Casimir inequalities for the spin-1 Heisenberg dimerized J₁–J₂ chain

Each cell n ∈ ℤ has spins aₙ and bₙ of length 1 (ħ = 1), and

H = Σₙ [4 aₙ·bₙ + bₙ·aₙ₊₁ + 2 (aₙ·aₙ₊₁ + bₙ·bₙ₊₁)].

Bound the ground-state energy per cell, e, in exact rationals by adding angular momenta.

Bounds and percentage ranges are rounded outwards (lower ends down, upper ends up). The gap and percentages come from the printed bounds.

Averaged over n, let x = ⟨aₙ·bₙ⟩, y = ⟨bₙ·aₙ₊₁⟩ and z = ⟨aₙ·aₙ₊₁ + bₙ·bₙ₊₁⟩/2, so that e = 4x + y + 4z. A block here is two groups of spins, with one coupling inside each and one between them. The pairs in a group of total length A add up to [A(A + 1) − Σs(s + 1)]/2, and groups of lengths A ≥ B have a scalar product in [−B(A + 1), AB]. A block's lowest level, averaged over its images under the lattice's symmetries, is a linear inequality on the means, and a linear program combines these.

Single bonds give x ≥ −2, y ≥ −2 and z ≥ −2, so e ≥ −8 − 2 − 8 = −18.

Blocks of three spins:
- With b₁ + a₂ of length 0, 1 or 2, 2 a₁·(b₁ + a₂) + b₁·a₂ is at least 0 − 2 = −2, −4 − 1 = −5 or −6 + 1 = −5, so 2x + y + 2z ≥ −5 (the last optimum had −10).
- a₁·(b₁ + a₂) ≥ −1×(2 + 1), so x + z ≥ −3 (was −4).
Then e = (2x + y + 2z) + 2(x + z) ≥ −5 − 6 = −11. An optimal point is x = −3/2, y = 1, z = −3/2. Such blocks of four, five or six gain nothing in x, y and z alone.

All two-group blocks of up to six among seven consecutive spins (ordered a₁, b₁, a₂, …), with 9 unknowns, stay at −11.

From above, take products of blocks in which two groups at full length are coupled to their least total spin. The projection theorem gives the moments, and a bond between blocks has their product. Periods of 1, 2, 3 and 4 cells were searched.
- Single spins, repeated every two cells: point a₁, b₂ up and b₁, a₂ down. Then x = −1, y = 1 and z = −1, so e ≤ −7.
- Pairs, repeated every cell: couple a₁ with b₁ to a singlet, so that ⟨a₁·b₁⟩ = −2. Then x = −2, y = 0 and z = 0, so e ≤ −8.
- Up to four spins, repeated every two cells: couple a₁ + b₂ (spin 2) with b₁ + a₂ (spin 2) to a singlet, so that, for example, ⟨a₁·b₁⟩ = −3/2. Then x = −3/2, y = (1 + 0)/2 = 1/2 and z = (−2×3/2 + 2×0)/4 = −3/4, so e ≤ −17/2 = −8.5.

Numerically, locally translation-invariant density matrices on 7 spins certify e ≥ −9.796 (0.5 s for the best cluster tried), and a matrix-product state of bond dimension 32 certifies e ≤ −9.632 (0.8 s). The gap between the rational bounds −11 and −17/2 is 2.50, about 26% of |e| ≈ 9.632. By the numerical bounds, the rational lower bound's own error is 48 to 55% of that gap.

The matrix-product state has x = −1.654, y = 0.768 and z = −0.946 (uncertified). Its excess over −11 is the sum of each inequality's slack times its multiplier:

inequality | slack | multiplier | product
2x + y + 2z ≥ −5 | 0.568 | 1 | 0.568
x + z ≥ −3 | 0.400 | 2 | 0.800

These products, from the rounded means, add up to 1.368.

With coupling J on the z bonds, e = 4x + y + 2Jz. Other blocks then matter too, and give x + y ≥ −3, 2x + 2y + z ≥ −5, 2x + y + z ≥ −4, 4x + 3y + 4z ≥ −9, x + 2z ≥ −4 and z ≥ −3/2.

J | optimal x, y, z | e ≥
0 to 1/2 | −2, −1, 1 | −9 + 2J
1/2 to 10/3 | −2, 1, −1 | −7 − 2J
10/3 to 16 | −1, 1/3, −3/2 | −11/3 − 3J